Cutting borepin into fragments: lower bounds in the Hubbard model

The molecule is C₆H₇B, with the SMILES B1C=CC=CC=C1. Its seven heavy atoms, numbered in that order, have one π orbital each, and the seven bonds are 1–2–…–7 and 1–7. The Hamiltonian is H = −t Σ hᵢⱼ + Σ εᵢnᵢ + U Σ nᵢ↑nᵢ↓, where hᵢⱼ = Σσ (c†ᵢσ cⱼσ + h.c.) hops along a bond. Here t = 1 and U = 2, so energies are in units of t. The site energy εᵢ is 2 on boron 1, and 0 elsewhere.

We bound E₀, the lowest energy of this finite lattice model with six π electrons, using interacting pieces of at most four atoms.

Bounds are rounded outwards (lower ones down, upper ones up), unless marked “about”. Gaps and percentages come from the printed numbers.

From above, the best determinant found gives −5.200 and a Lanczos vector of spin 0 over 1225 determinants gives E₀ ≤ −5.627, with a hopping energy of −8.24. For a lower bound, put xᵢ = nᵢ − 1 and qᵢ = xᵢ²/2. Since Σxᵢ = −1, the on-site terms equal 2Σqᵢ + 2x₁ + 1, and any multiple μ(Σxᵢ + 1) can be subtracted. If H is cut into pieces, E₀ is at least the sum of their lowest eigenvalues, each taken over all electron numbers N and spins S (Anderson's bound).

Start with the stars (an atom and its neighbours). Each term is shared equally among those of the seven pieces that contain it. Here μ = −0.6, which leaves a constant of 1.6. Like pieces share a row.

piece | how many | N, S | energy ≥
−0.5(h₁₂ + h₂₃) + (2/3)(q₁ + q₂ + q₃) + (13/15)x₁ + 0.2(x₂ + x₃) | 2 | 2, 0 | −1.505
−0.5(h₁₂ + h₁₇) + (2/3)(q₁ + q₂ + q₇) + (13/15)x₁ + 0.2(x₂ + x₇) | 1 | 2, 0 | −1.269
−0.5(h₂₃ + h₃₄) + (2/3)(q₂ + q₃ + q₄) + 0.2(x₂ + x₃ + x₄) | 4 | 2, 0 | −1.079

So E₀ ≥ 1.6 − 2×1.505 − 1.269 − 4×1.079 = −6.995. The pieces' ground states disagree: ⟨h₂₃⟩ is 1.37 in {2, 3, 4} but 1.70 in {1, 2, 3} (the symmetry-averaged trial state has 1.40), and ⟨q₁⟩ is 0.284 in {1, 2, 7} but 0.399 in {1, 6, 7} (the trial state has 0.334). Moving a little of a term to the piece where it contributes the higher energy raises the sum.

The next table tunes the shares, then adds a free-electron piece that spans the whole graph (its minimum is −Σ|one-electron levels|), and then lets overlapping pieces trade terms Sᵢ·Sⱼ, xᵢxⱼ and longer hops that cancel in the sum. Each entry has its own tuned μ.

pieces | how many | atoms in each | equal | tuned | free piece | trades | gap/hopping energy | seconds
bonds | 7 | 2 | −9.044 | −8.793 | −7.137 | −7.137 | 18% | 0.8
stars | 7 | 3 | −6.883 | −6.445 | −6.353 | −6.103 | 5.8% | 1.2
connected sets of four | 7 | 4 | −6.487 | −6.001 | −6.001 | −5.801 | 2.1% | 2.0

For the connected sets of four, the three steps remove 57%, 0% and 23% of the equal shares' gap. Without the free piece, the tuned bonds do worse than simply dropping U, which gives about −7.93.

Here is a whole certificate on the connected sets of four, with the shares from the column “trades” rounded. Here μ = −0.55, which leaves a constant of 1.55. Copies are images under the symmetry (2↔7, 3↔6, 4↔5). A piece's slack is its mean in the symmetry-averaged trial state less its bound.

piece | copies | N, S | energy ≥ | slack
−0.6h₁₂ + 0.26h₁₃ − 0.19h₁₄ − 0.81h₂₃ + 0.07h₂₄ − 0.39h₃₄ + 0.5q₁ + 1.62q₂ + 1.57q₃ − 0.03q₄ + 0.45x₁ + 0.4x₂ + 0.32x₃ − 0.03x₄ − 0.04x₁x₂ + 0.05x₂x₃ − 0.05x₂x₄ − 0.09x₃x₄ − 0.09S₁·S₂ − 0.01(S₁·S₃ + S₂·S₄) + 0.06S₂·S₃ + 0.01S₃·S₄ | 2 | 4, 0 | −1.572 | 0.034
−0.22h₁₂ + 0.05h₁₃ − 0.12h₁₇ − 0.09h₂₃ + 0.02h₂₇ − 0.04h₃₇ + 0.5q₁ + 0.35q₂ + 0.02(q₃ + q₇) + 0.52x₁ + 0.11x₂ − 0.01(x₃ + x₇) + 0.07x₁x₂ − 0.03x₁x₇ + 0.01x₂x₃ + 0.08S₁·S₂ + 0.01(S₁·S₃ + S₁·S₇) − 0.01S₂·S₃ | 2 | 4, 1 | −0.520 | 0.012
−0.12h₂₃ − 0.03h₂₅ − 0.09h₃₄ − 0.01h₃₅ − 0.11h₄₅ + 0.01q₂ + 0.42q₃ + 0.35q₄ + 0.06x₃ + 0.05x₄ − 0.01x₅ − 0.06x₂x₃ + 0.05x₂x₄ + 0.22x₃x₄ + 0.04x₃x₅ − 0.07x₄x₅ − 0.05(S₂·S₃ + S₄·S₅) + 0.01S₂·S₄ + 0.08S₃·S₄ − 0.01S₃·S₅ | 2 | 4, 0 | −0.268 | 0.013
−0.43(h₃₄ + h₅₆) + 0.12(h₃₅ + h₄₆) − 0.16h₃₆ − 0.78h₄₅ − 0.01(q₃ + q₆) + 1.68(q₄ + q₅) + 0.02(x₃ + x₆) + 0.42(x₄ + x₅) − 0.13(x₃x₄ + x₅x₆) − 0.04(x₃x₅ + x₄x₆) + 0.14x₄x₅ − 0.09(S₃·S₄ + S₅·S₆) + 0.01(S₃·S₅ + S₄·S₆) + 0.1S₄·S₅ | 1 | 6, 0 | −1.381 | 0.043
−0.06(h₁₂ + h₁₇) − 0.31(h₁₃ + h₁₆) + 0.19(h₁₄ + h₁₅) + 0.02(h₂₃ + h₆₇) − 0.07(h₂₄ + h₅₇) + 0.03(h₂₅ + h₄₇) + 0.04(h₂₆ + h₃₇) − 0.04h₂₇ − 0.09(h₃₄ + h₅₆) − 0.11(h₃₅ + h₄₆) + 0.16h₃₆ + 0.61x₁ + 0.05(x₂ + x₇) + 0.16(x₃ + x₆) + 0.12(x₄ + x₅) | 1 | free | −1.290 | 0.050

So E₀ ≥ 1.55 − 2×1.572 − 2×0.520 − 2×0.268 − 1.381 − 1.290 = −5.841. The slacks of all copies add up to 0.211, which is this certificate's gap up to rounding, and 32% of that lies in the piece on {1, 2, 3, 4} and its image. The best entry in the table of all the cuts gives −5.801 ≤ E₀ ≤ −5.627.